Ising model on the stacked kagome lattice, with J₁, J₁′ and J₂

The infinite stacked kagome lattice consists of the integer points (x, y, z) with x and y not both even, with metric R² = x² + xy + y² + z². Each site has a spin σ = ±1, and H = Σ J σᵢσⱼ, counting each pair once, with couplings labelled by symmetry class.

class | R² | example | pairs per site
1 | 1 | (1,0,0) to (0,1,0), Δz = 0 | 2
1′ | 1 | (1,0,0) to (1,0,1), Δz = ±1 | 1
2 | 2 | (0,1,0) to (1,0,1) | 4

Bound the ground-state energy per site, E₀, for (J₁, J₁′, J₂) = (5, −1, −2), (2, 1, 1), (3, −2, 1) and (2, 1, −1).

With spatial averages C = ⟨σᵢσⱼ⟩, the energy per site is E = 2J₁C₁ + J₁′C₁′ + 4J₂C₂. An inequality that holds in every state of a small cluster can be averaged over all the cluster's symmetry images. That makes it a linear constraint on these moments in any configuration, periodic or not. Below, a, b, c, … are the values on a cluster's sites, in order, and brackets give the classes of their pairs. Each step adds a constraint that the last optimum violates, and minimizes E again. The steps were picked from a wider search, with the final certificate known.

For (5, −1, −2), E = 10C₁ − C₁′ − 8C₂. Term by term, E ≥ −19 at the moments (C₁, C₁′, C₂) = (−1, 1, 1).
On the triangle a (1,0,0), b (0,1,0), c (1,1,1) [ab in class 1; ac, bc in 2], ⟨(a+b−c)²⟩ = 3 + 2C₁ − 4C₂ ≥ 1, as the sum is odd, so L₁ = 1 + C₁ − 2C₂ ≥ 0. It was −2 at the last optimum; now linear programming gives E ≥ −11 at (−1, 1, 0).
On the equilateral triangle a (1,0,0), b (0,1,0), c (1,1,0) [all pairs in class 1], (a+b+c)² ≥ 1 gives L₂ = 1 + 3C₁ ≥ 0. It was −2; now E ≥ −7 at (−1/3, 1, 1/3).
On (1,0,0), (0,1,0), (1,0,1) [ab in 1; ac in 1′; bc in 2], (a+b−c)² ≥ 1 gives L₃ = 1 + C₁ − C₁′ − C₂ ≥ 0. It was −2/3; now E ≥ −19/3 at (−1/3, 1/3, 1/3).
On a (1,0,0), b (0,1,0), c (1,1,0), d (1,0,1), e (0,1,1) [ab, ac, bc, de in 1; ad, be in 1′; ae, bd, cd, ce in 2], ⟨(a+b+c−d−e)²⟩ = 5 + 8C₁ − 4C₁′ − 8C₂ ≥ 1, so L₄ = 1 + 2C₁ − C₁′ − 2C₂ ≥ 0. It was −2/3; now E ≥ −17/3 at (−1/3, −1/3, 1/3).
The certificate is E + 17/3 = 3L₁ + (5/3)L₂ + L₄, in which no term is negative. From above, a search of periodic cells suggests σ = −1 only at (0,1,0), (1,1,1), with periods (2,0,0), (0,2,0), (0,0,2) (6-site cell). Per cell 8 of 12, 4 of 6 and 8 of 24 pairs are antiparallel, which matches the optimum, so E₀ = −17/3.
Relative to the ordering energy (a uniformly random configuration’s energy minus this one’s), 17/3, the gap went 235%, 94%, 24%, 12%, 0, and dropping one constraint reopens it to 35% (L₁), 59% (L₂) or 12% (L₄). For general couplings the multipliers are J₁′ − 2J₂ on L₁, (2J₁ + J₁′ + 2J₂)/3 on L₂ and −J₁′ on L₄. Varying J₁′ alone, the proof holds for −4 ≤ J₁′ ≤ 0. Below −4 the structure is beaten by σ = +1 only where x ≡ 0 mod 2 (3-site cell), with moments (−1/3, 1, −1/3). Above 0 it is beaten by σ = −1 only where x + y + z ≡ 0 mod 2 (6-site cell), with moments (−1/3, −1, 1/3).

For (2, 1, 1), E = 4C₁ + C₁′ + 4C₂. With L₁ to L₄, E ≥ −19/3 at (−1/3, −1, −1).
On the sites of L₁, (a+b+c)² ≥ 1 gives L₅ = 1 + C₁ + 2C₂ ≥ 0. It was −4/3; now E ≥ −11/3 at (−1/3, −1, −1/3).
On the sites of L₃, (a+b+c)² ≥ 1 gives L₆ = 1 + C₁ + C₁′ + C₂ ≥ 0. It was −2/3; now E ≥ −3 at (−1/3, −1/3, −1/3).
On the sites of L₄, ⟨(a+b+c+d+e)²⟩ = 5 + 8C₁ + 4C₁′ + 8C₂ ≥ 1, so L₇ = 1 + 2C₁ + C₁′ + 2C₂ ≥ 0. It was −2/3; now E ≥ −7/3 at (−1/3, 1/3, −1/3).
The certificate is E + 7/3 = (1/3)L₂ + L₅ + L₇. Take σ = −1 only at (1,0,0), (1,1,0), (1,0,1), with periods (2,0,0), (0,2,0), (0,0,2) (6-site cell). Per cell 8 of 12, 2 of 6 and 16 of 24 pairs are antiparallel, which matches the optimum, so E₀ = −7/3.
Relative to the ordering energy, 7/3, the gap went 171%, 57%, 29%, 0, and dropping one constraint reopens it to 7.1% (L₂), 29% (L₅) or 29% (L₇). As C₂ = −1/3 − (1/6)L₂ + (1/2)L₅, any configuration within ε of E₀ has −1/3 − (1/2)ε ≤ C₂ ≤ −1/3 + (1/2)ε.

For (3, −2, 1), E = 6C₁ − 2C₁′ + 4C₂. With L₁ to L₇, E ≥ −16/3 at (−1/3, 1, −1/3).
The certificate is E + 16/3 = (4/3)L₂ + 2L₅ + 2(1 − C₁′). Take σ = +1 only where x ≡ 0 mod 2 (3-site cell). Per cell 4 of 6, 0 of 3 and 8 of 12 pairs are antiparallel, which matches the optimum, so E₀ = −16/3.
Relative to the ordering energy, 16/3, dropping one constraint reopens the gap to 25% (L₅). Dropping just L₂ costs nothing. For general couplings the multipliers are (2J₁ − 2J₂)/3 on L₂, 2J₂ on L₅ and −J₁′ on (1 − C₁′). Varying J₂ alone, the proof holds for 0 ≤ J₂ ≤ 3.

For (2, 1, −1), E = 4C₁ + C₁′ − 4C₂. With L₁ to L₇, E ≥ −11/3 at (−1/3, −1, 1/3).
The certificate is E + 11/3 = 2L₁ + (2/3)L₂ + (1 + C₁′). Take σ = −1 only where x + y + z ≡ 0 mod 2 (6-site cell). Per cell 8 of 12, 6 of 6 and 8 of 24 pairs are antiparallel, which matches the optimum, so E₀ = −11/3.
Relative to the ordering energy, 11/3, dropping one constraint reopens the gap to 36% (L₁). Dropping just L₂ costs nothing. The simpler choice of σ = +1 only where x ≡ 0 mod 2 (3-site cell) has moments (−1/3, 1, −1/3), so the certificate's nonzero terms are L₁ = 4/3 and 1 + C₁′ = 2, and it lies 2·(4/3) + 2 = 14/3 above the lower bound.

The searches whose results were kept took 0.6 s.